³¹Al in Elliott's model with Majorana exchange and spin–orbit coupling: Casimir bounds

³¹Al is modelled as five protons and ten neutrons in the sd shell, a finite basis of six oscillator orbitals, outside ¹⁶O. In MeV,
H = −0.02 Q·Q − 0.2 M − Σl·s,
where Q = Σ √(16π/5) r²Y₂ is Elliott's quadrupole operator within the shell (oscillator length 1), M sums the exchange of positions over all pairs, and Σl·s is the spin–orbit coupling. Bound the ground-state energy E.

Bounds are rounded outwards (lower ones down, upper ones up). Gaps come from the printed numbers.

E is at least the sum of the terms' separate minima, which group theory bounds. Q·Q = 4C − 3L(L + 1) ≤ 4C, with the SU(3) Casimir C = λ² + μ² + λμ + 3λ + 3μ. The orbital symmetry is a Young diagram of 15 boxes, with at most four columns (for the four spin–isospin states), the first two holding at least 10. Its greatest C comes from giving its rows to orbitals (n_z, n_x, n_y) in an extreme order, with λ = Σ(n_z − n_x) and μ = Σ(n_x − n_y). For [4 4 3 2 2],
4·(2,0,0) + 4·(1,1,0) + 3·(0,2,0) + 2·(1,0,1) + 2·(0,1,1) = (14, 12, 4), so (λ, μ) = (2, 8) and C = 114.
Another order gives 4·(2,0,0) + 4·(1,1,0) + 3·(1,0,1) + 2·(0,2,0) + 2·(0,1,1) = (15, 10, 5), so (λ, μ) = (5, 5) and C = 105.
M is fixed by the diagram, as pairs in a row minus pairs in a column: 17 − 24 = −7.
The best eight of the ten diagrams are:
diagram | quanta | (λ, μ) | C | M | −0.08 C − 0.2 M
[4 4 3 2 2] | (14, 12, 4) | (2, 8) | 114 | −7 | −7.72
[4 4 3 2 1 1] | 4·(2,0,0) + 4·(1,1,0) + 3·(1,0,1) + 2·(0,2,0) + (0,1,1) + (0,0,2) = (15, 9, 6) | (6, 3) | 90 | −9 | −5.4
[4 3 3 3 2] | 4·(2,0,0) + 3·(1,1,0) + 3·(1,0,1) + 3·(0,2,0) + 2·(0,1,1) = (14, 11, 5) | (3, 6) | 90 | −10 | −5.2
[4 4 2 2 2 1] | 4·(2,0,0) + 4·(1,1,0) + 2·(1,0,1) + 2·(0,2,0) + 2·(0,1,1) + (0,0,2) = (14, 10, 6) | (4, 4) | 72 | −12 | −3.36
[4 3 3 3 1 1] | 4·(2,0,0) + 3·(1,1,0) + 3·(1,0,1) + 3·(0,2,0) + (0,1,1) + (0,0,2) = (14, 10, 6) | (4, 4) | 72 | −12 | −3.36
[4 3 3 2 2 1] | 4·(2,0,0) + 3·(1,1,0) + 3·(1,0,1) + 2·(0,2,0) + 2·(0,1,1) + (0,0,2) = (14, 9, 7) | (5, 2) | 60 | −14 | −2
[3 3 3 3 3] | 3·(2,0,0) + 3·(1,1,0) + 3·(1,0,1) + 3·(0,2,0) + 3·(0,1,1) = (12, 12, 6) | (0, 6) | 54 | −15 | −1.32
[4 3 2 2 2 2] | 4·(2,0,0) + 3·(1,1,0) + 2·(1,0,1) + 2·(0,2,0) + 2·(0,1,1) + 2·(0,0,2) = (13, 9, 8) | (4, 1) | 36 | −18 | 0.72

Next, l·s is 1 in d5/2, 0 in s1/2 and −3/2 in d3/2. Filling in that order with protons and with neutrons, Σl·s ≤ [5·1] + [6·1 + 2·0 + 2·(−3/2)] = 8. Together, E ≥ −7.72 − 1·8 = −15.72 MeV.

The density-matrix conditions DQG (⟨O†O⟩ ≥ 0 for O quadratic in the nucleon operators) and T1, T2 (⟨O†O + OO†⟩ ≥ 0 for cubic O), averaged over isospin with ⟨T²⟩ ≥ 35/4, treat the terms together. The caps Q·Q ≤ 456, M ≤ −7 and Σl·s ≤ 8 can be added to them. Gaps to the best upper bound are shares of the quadrupole energy's cap, 9.12 MeV, and the relaxations' means are uncertified.
method | bound | gap | ⟨Q·Q⟩ | ⟨M⟩ | ⟨Σl·s⟩ | time
separate minima | ≥ −15.72 | 57% | – | – | – | –
DQG | ≥ −14.70 | 46% | 625.33 | −3.92 | 2.97 | 90 ms
DQG, caps | ≥ −13.53 | 33% | 456.00 | −7.00 | 5.81 | 90 ms
DQG, T1, T2 | ≥ −12.47 | 22% | 419.45 | −6.81 | 5.44 | 0.8 s
DQG, T1, T2, caps | ≥ −12.46 | 22% | 413.79 | −7.00 | 5.58 | 0.8 s
Hartree–Fock | ≤ −9.59 | – | 296.83 | −8.62 | 5.38 | 0.1 s
diagonalization | ≤ −10.49 | – | 345.22 | −8.25 | 5.24 | 0.9 s

The DQG optimum exceeds Q·Q's cap by 169.33 and M's cap by 3.08. Adding one cap alone raises its bound to −13.69 for Q·Q and −13.82 for M, and the other changes nothing to these digits. With T1 and T2, the optimum exceeds M's cap by 0.19. Bounding only the mean of T² admits states of lower isospin, for which these caps needn't hold. In the best trial state, the terms fall short of their caps by 0.02·(456 − 345.22) ≈ 2.22 MeV (Q·Q), 0.2·(−7 − (−8.25)) ≈ 0.25 MeV (M) and 1·(8 − 5.24) ≈ 2.76 MeV (Σl·s). In all, −12.46 ≤ E ≤ −10.49 MeV, with the lower bound from the row for DQG, T1, T2 and caps, whose own certificate isn't printed. Since no other term can pass its cap, the ground state has ⟨Q·Q⟩ ≥ (10.49 − 0.2·(−7) − 1·8)/0.02 ≥ 194.